Casimir bounds for a Heisenberg magnet on an infinite decorated chain of four sites per cell

Site i has spin sᵢ and spin vector Sᵢ (ħ = 1). H is the sum of h over all shifts of the site numbers by multiples of 4. Enclose the ground-state energy per cell, e₀, for
  (a) h = S₁·S₂ + S₂·S₄ + S₃·S₄ + S₄·S₈, with spin 1/2 on sites 1 and 3; 5/2 on sites 2 and 4
  (b) h = 2S₁·S₂ + 2S₂·S₄ + S₃·S₄ + S₄·S₈, with all spins 3/2
  (c) h = S₁·S₂ + 3S₂·S₄ + S₃·S₄ + S₄·S₈, with spin 3/2 on site 1; 1/2 on sites 2, 3 and 4
  (d) h = 4S₁·S₂ + 3S₂·S₄ + 3S₃·S₄ + S₄·S₈, with all spins 1

Bounds are rounded outwards (lower ones down, upper ones up). Percentages come from the rounded numbers as printed.

(a) Giving each term its own lowest eigenvalue, e₀ ≥ −21. Larger blocks can do better, and the addition of angular momenta solves some of them. Translates of a term count as the same term.

If the spins of two groups of sites add up to p ≥ q, the scalar product of their spin vectors is at least −q(p + 1). Allowing stars (a site with some of its neighbours), write h as the sum of the left sides in
  (1/2)S₁·S₂ ≥ −(1/2)·(1/2)·(7/2) = −7/8
  (1/2)S₃·S₄ ≥ −7/8
  (1/2)S₂·(S₁ + S₄) ≥ −(1/2)·(5/2)·4 = −5
  (1/2)S₈·(S₄ + S₆ + S₇ + S₁₂) ≥ −(1/2)·(5/2)·9 = −45/4
The shared terms add up: 1/2 + 1/2 = 1 for S₁·S₂, S₃·S₄, S₂·S₄; (1/2)·2 = 1 for S₄·S₈. So e₀ ≥ −18.

For an upper bound, take the state, repeated every eight sites, with
  S₂ and S₁ coupled to spin 2 up, with scalar product −7/4 and ⟨S₁ᶻ⟩ = −1/3, ⟨S₂ᶻ⟩ = 7/3
  S₅ and S₆ coupled to spin 2 down, with scalar product −7/4 and ⟨S₅ᶻ⟩ = 1/3, ⟨S₆ᶻ⟩ = −7/3
  S₃ᶻ = 1/2, S₄ᶻ = −5/2, S₇ᶻ = −1/2, S₈ᶻ = 5/2
The moments follow from a rule: if spins p and q are coupled to total spin S with Sᶻ = S, the first has the mean z component [S(S+1) + p(p+1) − q(q+1)]/(2S + 2). A bond between separate factors of the state gives ⟨Sᵢᶻ⟩⟨Sⱼᶻ⟩. Two cells give e₀ ≤ [−7/4 + (7/3)·(−5/2) + (1/2)·(−5/2) + (−5/2)·(5/2) − 7/4 + (−7/3)·(5/2) + (−1/2)·(5/2) + (5/2)·(−5/2)]/2 = −181/12 ≤ −15.0833.

Hence −18 ≤ e₀ ≤ −15.0833, a gap of 19% of the trial energy's depth below the spectrum's mean (at 0).

(b) Term by term, e₀ ≥ −45/2.

Allowing stars, write h as the sum of the left sides in
  (1/2)S₁·S₂ ≥ −(1/2)·(3/2)·(5/2) = −15/8
  (1/2)S₃·S₄ ≥ −15/8
  (3/2)S₂·(S₁ + S₄) ≥ −(3/2)·(3/2)·4 = −9
  (1/2)S₈·(S₄ + S₆ + S₇ + S₁₂) ≥ −(1/2)·(3/2)·7 = −21/4
Here 1/2 + 3/2 = 2 for S₁·S₂; 1/2 + 1/2 = 1 for S₃·S₄; 3/2 + 1/2 = 2 for S₂·S₄; (1/2)·2 = 1 for S₄·S₈. So e₀ ≥ −18.

For an upper bound, take the state, repeated every eight sites, with
  S₁ + S₄ (spin 3) and S₂ coupled to spin 3/2 down, with scalar product −6 and ⟨S₁ᶻ⟩ = ⟨S₄ᶻ⟩ = −6/5, ⟨S₂ᶻ⟩ = 9/10
  S₆ and S₅ + S₈ (spin 3) coupled to spin 3/2 up, with scalar product −6 and ⟨S₅ᶻ⟩ = ⟨S₈ᶻ⟩ = 6/5, ⟨S₆ᶻ⟩ = −9/10
  S₃ᶻ = 3/2, S₇ᶻ = −3/2
In a group of sites at its largest spin p, Sᵢ acts as sᵢ/p times the group's spin, and an inner bond gives sᵢsⱼ. Two cells give e₀ ≤ [2·(−3) + 2·(−3) + (3/2)·(−6/5) + (−6/5)·(6/5) + 2·(−3) + 2·(−3) + (−3/2)·(6/5) + (6/5)·(−6/5)]/2 = −15.24.

Hence −18 ≤ e₀ ≤ −15.24, a gap of 18% of the trial energy's depth below the spectrum's mean (at 0).

(c) Term by term, e₀ ≥ −5.

Allowing stars, write h as the sum of the left sides in
  S₂·S₄ ≥ −(1/2)·(3/2) = −3/4
  S₂·(S₁ + S₄) ≥ −(1/2)·3 = −3/2
  (1/2)S₄·(S₂ + S₃) ≥ −(1/2)·(1/2)·2 = −1/2
  (1/2)S₈·(S₄ + S₆ + S₇ + S₁₂) ≥ −(1/2)·(1/2)·3 = −3/4
Here 1 + 1 + 1/2 + 1/2 = 3 for S₂·S₄; 1/2 + 1/2 = 1 for S₃·S₄; (1/2)·2 = 1 for S₄·S₈. So e₀ ≥ −7/2 = −3.5.

For an upper bound, take the state, repeated every eight sites, with
  S₂ + S₃ (spin 1) and S₁ + S₄ (spin 2) coupled to spin 1 down, with scalar product −3 and ⟨S₁ᶻ⟩ = −9/8, ⟨S₂ᶻ⟩ = ⟨S₃ᶻ⟩ = 1/4, ⟨S₄ᶻ⟩ = −3/8
  S₆ + S₇ (spin 1) and S₅ + S₈ (spin 2) coupled to spin 1 up, with scalar product −3 and ⟨S₅ᶻ⟩ = 9/8, ⟨S₆ᶻ⟩ = ⟨S₇ᶻ⟩ = −1/4, ⟨S₈ᶻ⟩ = 3/8
Two cells give e₀ ≤ [−9/8 + 3·(−3/8) − 3/8 + (−3/8)·(3/8) − 9/8 + 3·(−3/8) − 3/8 + (3/8)·(−3/8)]/2 = −177/64 ≤ −2.7656.

Hence −3.5 ≤ e₀ ≤ −2.7656, a gap of 27% of the trial energy's depth below the spectrum's mean (at 0).

(d) Term by term, e₀ ≥ −22.

Allowing stars, write h as the sum of the left sides in
  (3/2)S₁·S₂ ≥ −(3/2)·1·2 = −3
  (5/2)S₃·S₄ ≥ −(5/2)·1·2 = −5
  (5/2)S₂·(S₁ + S₄) ≥ −(5/2)·1·3 = −15/2
  (1/2)S₈·(S₄ + S₆ + S₇ + S₁₂) ≥ −(1/2)·1·5 = −5/2
Here 3/2 + 5/2 = 4 for S₁·S₂; 5/2 + 1/2 = 3 for S₃·S₄, S₂·S₄; (1/2)·2 = 1 for S₄·S₈. So e₀ ≥ −18.

For an upper bound, take the state, repeated every four sites, with
  S₁ + S₄ (spin 2) and S₂ + S₃ (spin 2) coupled to spin 0, with scalar product −6
This gives ⟨h⟩ = 4·(−3/2) + 3·(−3/2) + 3·(−3/2) = −15.

Hence −18 ≤ e₀ ≤ −15, a gap of 20% of the trial energy's depth below the spectrum's mean (at 0).